The vorticity at which a superconducting ring nucleates in a uniform field

The linearized Ginzburg–Landau operator H = (−i∇ − A)² − 6r² acts on the continuum ring 2/3 < r < 1, with ψ = 0 at r = 2/3 and ∂ψ/∂r = 0 at r = 1. The field is B = 6, in the hole too, so A_φ = 3r. Which angular factor e^(imφ) has the lowest level E, and what is E?

Bounds are rounded outwards (lower ones down, upper ones up). Gaps come from the printed numbers.

The enclosed flux is Φ = 3r² quanta, and sector m has the potential (m − Φ)²/r² − 6r². Since 4/3 ≤ Φ ≤ 3, any m < 1 or m > 3 has a higher potential everywhere than the nearer of those two, and can't be lowest. Put r = 2/3 + (1/3)x and call the radial function f(x). For f > 0 obeying the boundary conditions, a sector's lowest level lies within the range of Hf/f (Barta). When its numerator and denominator are expanded in x^j(1 − x)^(n − j), with n the larger degree, Hf/f is a weighted mean of the ratios of their coefficients. Numerical solutions suggest separating the sectors at 14.38.

m = 2: Hf = [−(108 + 108x + 27x²)f″ − (54 + 27x)f′ − (20 + 112x + 12x² − 8x³ − x⁴)f]/(12 + 12x + 3x²), with f′(1) = 0.
  f = x(48 − 12x − 10x² − 2x³ + 4x⁴ − x⁵), f′ = 48 − 24x − 30x² − 8x³ + 20x⁴ − 6x⁵,
  Hf/f = (8112 + 6852x − 2218x² − 3928x³ + 1080x⁴ + 476x⁵ + 38x⁶ + 42x⁷ − 4x⁸ − x⁹)/(576 + 432x − 120x² − 180x³ − 6x⁴ + 30x⁵ − 3x⁷).
The ratios are 8112/576 ≈ 14.08, 79860/5616 ≈ 14.22, 344630/24072 ≈ 14.32, 853810/59460 ≈ 14.36, 1336758/93162 ≈ 14.35, 1371078/95916 ≈ 14.29, 921672/64836 ≈ 14.22, 392202/27729 ≈ 14.14, 96228/6804 ≈ 14.14, 10449/729 ≈ 14.33, all below 14.38.

m = 1: Hf = [−(108 + 108x + 27x²)f″ − (54 + 27x)f′ − (29 + 40x − 6x² − 8x³ − x⁴)f]/(12 + 12x + 3x²).
  f = x(16 − 4x − 4x² + x³), f′ = 16 − 8x − 12x² + 4x³,
  Hf/f = (2992 + 1852x − 168x² − 197x³ − 80x⁴ − 30x⁵ + 4x⁶ + x⁷)/(192 + 144x − 48x² − 48x³ + 3x⁵).
The ratios are 2992/192 ≈ 15.58, 22796/1488 ≈ 15.32, 73776/4848 ≈ 15.22, 131463/8592 ≈ 15.30, 139212/8928 ≈ 15.59, 87480/5427 ≈ 16.12, 30132/1782 ≈ 16.91, 4374/243 ≈ 18.00, all above 14.38.

m = 3: Hf = [−(108 + 108x + 27x²)f″ − (54 + 27x)f′ + (43 − 184x − 30x² + 8x³ + x⁴)f]/(12 + 12x + 3x²).
  f = x(144 − 36x − 17x² − 22x³ + 17x⁴ − 3x⁵), f′ = 144 − 72x − 51x² − 88x³ + 85x⁴ − 18x⁵,
  Hf/f = (24984 + 18126x + 2248x² − 17672x³ + 4362x⁴ + 147x⁵ − 151x⁶ + 204x⁷ − 7x⁸ − 3x⁹)/(1728 + 1296x − 204x² − 576x³ − 111x⁴ + 102x⁵ + 15x⁶ − 9x⁷).
The ratios are 24984/1728 ≈ 14.458, 242982/16848 ≈ 14.422, 1046680/72372 ≈ 14.462, 2604248/179436 ≈ 14.514, 4108578/282453 ≈ 14.546, 4252361/292215 ≈ 14.552, 2883009/198381 ≈ 14.533, 1233333/85110 ≈ 14.491, 301914/20916 ≈ 14.435, 32238/2241 ≈ 14.386, all above 14.38.

So the ground state has m = 2. Polynomials fitted to flatten Hf/f about the numerical energies, checked exactly, for it and for m = 3, which lies about 0.231 higher:
degree | E ≥ | E ≤ | m = 3 level ≥ | ≤ | E's gap/splitting | seconds
3 | 11.3 | 18.2 | 13.2 | 17.2 | 30 | 0.01
4 | 13.5 | 15.7 | 13.1 | 17.3 | 9.5 | 0.01
6 | 14.2401 | 14.2500 | 14.460 | 14.493 | 0.043 | 0.01
8 | 14.24465 | 14.24508 | 14.4747 | 14.4764 | 0.0019 | 0.02
11 | 14.24486149 | 14.24486242 | 14.4755263 | 14.4755306 | 4.0e-6 | 0.03

The candidate sectors' lowest levels are about 16.501 (m = 1), 14.245 (m = 2) and 14.476 (m = 3).

The lowest sector as B is scaled:
factor | m | lower | upper
0.3 | 1 | 13.9764 | 13.9765
0.55 | 1 | 14.0476 | 14.0477
0.85 | 2 | 13.9933 | 13.9934
1 | 2 | 14.2448 | 14.2449
1.1 | 3 | 14.2298 | 14.2299
So E is lower at factor 0.85 than at 0.55, although the field is stronger.